Vibrational levels v = 0 to 7 of ²⁷Al³²S

The ²Σ⁺ state of ²⁷Al³²S, not rotating and with electron spin ignored, is modelled in cm⁻¹ on the whole line by

H = −3.329 d²/dx² + V, V = 26590y² + 500y³ − 1300y⁴ − 400y⁵ + 1300y⁶, y = 1 − e⁻ˣ < 1.

Here x = 1.7(r − 2.045) for a bond length r in Å, and the reduced mass 14.633 u gives the kinetic coefficient K = 3.329. V was fitted to B3LYP/def2-TZVPP energies from 1.83 to 2.40 Å (rms error 0.5 cm⁻¹ about its unrounded minimum) and made to keep a single well outside that range; the rounded numbers define H.

Enclose the eigenvalues E₀ < … < E₇. Could a single Morse curve have these 8 levels? All claims are about this model, not about experiment.

Bounds, including derived ones and any figure marked "at least", are rounded outwards (lower ones down, upper ones up). Unless stated otherwise, widths and differences come from the printed numbers.

A lower bound on E₇ from a trial function needs one on E₈ first. The Morse curve M = 26270(y + 0.003)² − 18 lies under V, since V − M ≈ 17.76 − 157.6y + 320y² + 500y³ − 1300y⁴ − 400y⁵ + 1300y⁶ is never negative for y ≤ 1 (Sturm's theorem). Its levels, 593.2228(v + ½) − 3.329(v + ½)² − 18, are lower bounds by the min–max principle: E₀ ≥ 277.7, E₁ ≥ 864.3, E₂ ≥ 1444.2, E₃ ≥ 2017.4, E₄ ≥ 2584.0, E₅ ≥ 3144.0, E₆ ≥ 3697.2, E₇ ≥ 4243.9 and E₈ ≥ 4783.8.

As trial functions take φ_v = exp(−(88.67 − v)x − 89.1e⁻ˣ) L_v^(177.34 − 2v)(178.2e⁻ˣ), with L a Laguerre polynomial. They are the eigenfunctions of a Morse curve close to 26428(y + 0.000786)², and their mean energies ε and variances σ² are rational. Kato's inequalities, ε − σ²/(β − ε) ≤ E_v ≤ ε + σ²/(ε − α) for E_(v−1) ≤ α < ε < β ≤ E_(v+1), pass each level's best bound so far to its neighbour. Going down, the first step is 4268.4820 − 43.06/(4783.8 − 4268.4820) for E₇. Going up from E₀ ≤ 296.596, the first step is 884.6839 + 14.88/588.0879 for E₁.

v | ε | σ² | lower | upper
0 | 296.5954 | 7.246 | 296.583 | 296.596
1 | 884.6839 | 14.88 | 884.658 | 884.710
2 | 1465.8462 | 16.03 | 1465.818 | 1465.874
3 | 2040.1034 | 14.65 | 2040.077 | 2040.129
4 | 2607.4760 | 14.14 | 2607.450 | 2607.501
5 | 3167.9839 | 17.29 | 3167.952 | 3168.015
6 | 3721.6463 | 26.35 | 3721.598 | 3721.694
7 | 4268.4820 | 43.06 | 4268.398 | 4268.561

Lehmann's method uses all functions at once: if (H − λ)(H − 4783.8) is negative on a j-dimensional space, at least j levels lie between λ and 4783.8, and as at most 8 lie below that, E_(8−j) > λ. Take exp(−(81.67 + k)x − 89.1e⁻ˣ) for k = 0, …, N − 1, which span φ₀ to φ₇ at N = 8. With Ritz values from above, the widths for some of the levels, in parts per million of the fundamental (588.1 cm⁻¹), are as follows. The first row is the table above, and the others are taken before rounding. Only the first row's time includes optimizing the exponents.

functions | E₀ | E₁ | E₃ | E₅ | E₆ | E₇ | time
one each | 22 | 88 | 88 | 110 | 160 | 280 | 800 ms
N = 8 | <0.001 | <0.001 | 0.67 | 12 | 28 | 110 | 10 ms
N = 12 | <0.001 | <0.001 | <0.001 | 0.0013 | 0.052 | 1.4 | 10 ms
N = 16 | <0.001 | <0.001 | <0.001 | <0.001 | <0.001 | <0.001 | 20 ms

For v = 2, 3 and 4, ε is provably below E_v (by up to 0.0020), so the mean alone would have been a false upper bound. The best of these enclosures for ²⁷Al³²S, rounded outwards, are:

v | E_v | E_v − 2E_(v−1) + E_(v−2)
0 | [296.58458, 296.58459] | –
1 | [884.68082, 884.68083] | –
2 | [1465.84729, 1465.84730] | [−6.92979, −6.92975]
3 | [2040.10544, 2040.10545] | [−6.90834, −6.90830]
4 | [2607.47613, 2607.47614] | [−6.88748, −6.88744]
5 | [3167.97963, 3167.97964] | [−6.86721, −6.86717]
6 | [3721.63560, 3721.63561] | [−6.84755, −6.84751]
7 | [4268.46310, 4268.46311] | [−6.82849, −6.82845]

A Morse spectrum has equal second differences, so these levels are not one. Extrapolating it from the lowest three gives 21E₂ − 35E₁ + 15E₀ for v = 7. That lies in [4267.73274, 4267.73345], and is too low by at least 0.72 cm⁻¹.

Gaps and ratios use the printed bounds unless stated. Intermediate decimals and uncertified values are each rounded from full precision.